An acceptor in a spherical valence band under uniaxial strain

The Luttinger parameters are γ₁ = 1 and γ₂ = γ₃ = 0.2. With spin-3/2 matrices J, in effective atomic units, H = 0.75p² − 0.2(p·J)² + J_z² − 1/r. Enclose E, the lowest level with F_z = L_z + J_z = 1/2 and odd parity, in the 3D continuum.

Bounds are rounded outwards (lower ones down, upper ones up), and each ε up to which W ≥ 0 is proved is rounded down. Gaps and percentages come from the printed numbers.

The bands' inverse masses are 0.6 and 1.4. At p = 0 the states J_z = 3/2, 1/2, −1/2, −3/2 have energies 2.25, 0.25, 0.25 and 2.25, so the lowest edge is E₀ = 0.25. The kinetic energy is ½p·Gp for a 12×12 matrix G, whose symmetric choice has eigenvalues 0.2 (×4), 1.2 (×6) and 2 (×2). The momenta commute, so 0.4iε_abc J_c can be added to G_ab for free, which makes them 0.6 (×10) and 3 (×2).

The kinetic energy is at least 0.3p², and the sector's lowest Coulomb level has n = 2, so E ≥ −1/(2·0.6·2²) + 0.25 ≥ 0.0416. From above, the trial function r e^(−λr) with nℓ, m, spin = 2p, 1, −1/2 has ⟨H⟩ = 0.46λ² − 0.5λ + 0.25, and λ = 0.54 gives E ≤ 0.1142.

To prove E ≥ ε, show that H − ε has no negative eigenvalue. For a share t of the kinetic energy, write H − ε = [t(p² + λ²)/2 − 1/r] + W. The bracket is diagonal in the Sturmians, which are Coulomb functions with the common exponent λ and ⟨1/r⟩ = 1. Its entries are tλn − 1, with n = radial nodes + ℓ + 1, so only the first few are negative. W is a sum of squares ‖Xψ‖². Projecting each Xψ on a few Sturmians can only lower it, and leaves a finite matrix (Bazley–Fox).

Now every square is projected on n ≤ N + 1 and ℓ ≤ max ℓ + 1. The upper bound is Rayleigh–Ritz's on n ≤ N, with its own λ, and both are checked in interval arithmetic.
N | max ℓ | functions | λ | t | lower | upper | gap/binding | seconds, given λ
2 | 1 | 3 | 0.75 | 0.56 | 0.092 | 0.1133 | 0.15 | 0.05
3 | 2 | 6 | 0.7 | 0.59 | 0.1046 | 0.1126 | 0.056 | 0.04
4 | 3 | 13 | 0.8 | 0.44 | 0.10727 | 0.10875 | 0.010 | 0.05
6 | 5 | 31 | 1 | 0.28 | 0.108087 | 0.108237 | 0.0011 | 0.05
8 | 6 | 53 | 1.2 | 0.19 | 0.108152 | 0.1081811 | 2.1e-4 | 0.06
11 | 7 | 102 | 1.2 | 0.19 | 0.1081695 | 0.1081740 | 3.2e-5 | 0.08
15 | 8 | 162 | 1.5 | 0.12 | 0.10817254 | 0.10817306 | 3.7e-6 | 0.1
21 | 9 | 300 | 1.5 | 0.12 | 0.108172907 | 0.108172981 | 5.2e-7 | 0.2
The binding energy obeys 0.141827019 ≤ E₀ − E ≤ 0.141827093, and relative gaps use its lower end. The earlier lower bound falls short of the best upper one by 47% (heaviest mass).

At N = 11 and ε = 0.1081695, W = ½p·(G − 0.19)p + diag(2.0050305, 0.0050305, 0.0050305, 2.0050305).

Keeping only the lowest angular momenta, at N = 11 and the same λ, with t searched afresh:
max ℓ | its weight in ψ at N = 21 (uncertified) | lower | upper
1 | 0.98697 | 0.086 | 0.1124
3 | 0.01289 | 0.10797 | 0.108238
5 | 1.4e-4 | 0.1081677 | 0.1081747

At N = 11 and λ = 1.2, a small t leaves more Sturmians with tλn < 1, and a large t makes W ≥ 0 fail sooner:
t | 1/(tλ) | W ≥ 0 is proved up to ε = | lower
0.02 | 41.7 | 0.2356 | none found
0.05 | 16.7 | 0.2140 | none found
0.1 | 8.33 | 0.1780 | 0.1081679
0.19 | 4.39 | 0.1132 | 0.1081695
0.38 | 2.19 | −0.0236 | −0.024

The best Ritz function's moments (uncertified), with the first trial's in brackets, are ⟨1/r⟩ ≈ 0.290 (0.270), ⟨r⟩ ≈ 4.36 (4.63), ⟨p²⟩ ≈ 0.343 (0.292), ⟨J_z⟩ ≈ −0.498 (−0.500) and ⟨J_z²⟩ ≈ 0.253 (0.250).

Other levels, bounded the same way:
sector | level | lower | upper | level − E ≥ | ≤
F_z = 3/2, even | 1 | 0.18564 | 0.18565 | 0.07746 | 0.07748
F_z = 1/2, even | 1 | −0.29479 | −0.29473 | −0.40297 | −0.40290
F_z = 3/2, odd | 1 | 0.10834 | 0.10835 | 0.00016 | 0.00018

Varying the coefficient of J_z²:
coefficient of J_z² | E₀ | binding at least | at most
0 | 0 | 0.19691 | 0.19692
0.5 | 0.125 | 0.14474 | 0.14475
1 | 0.25 | 0.14182 | 0.14183
2 | 0.5 | 0.14020 | 0.14021
4 | 1 | 0.13934 | 0.13935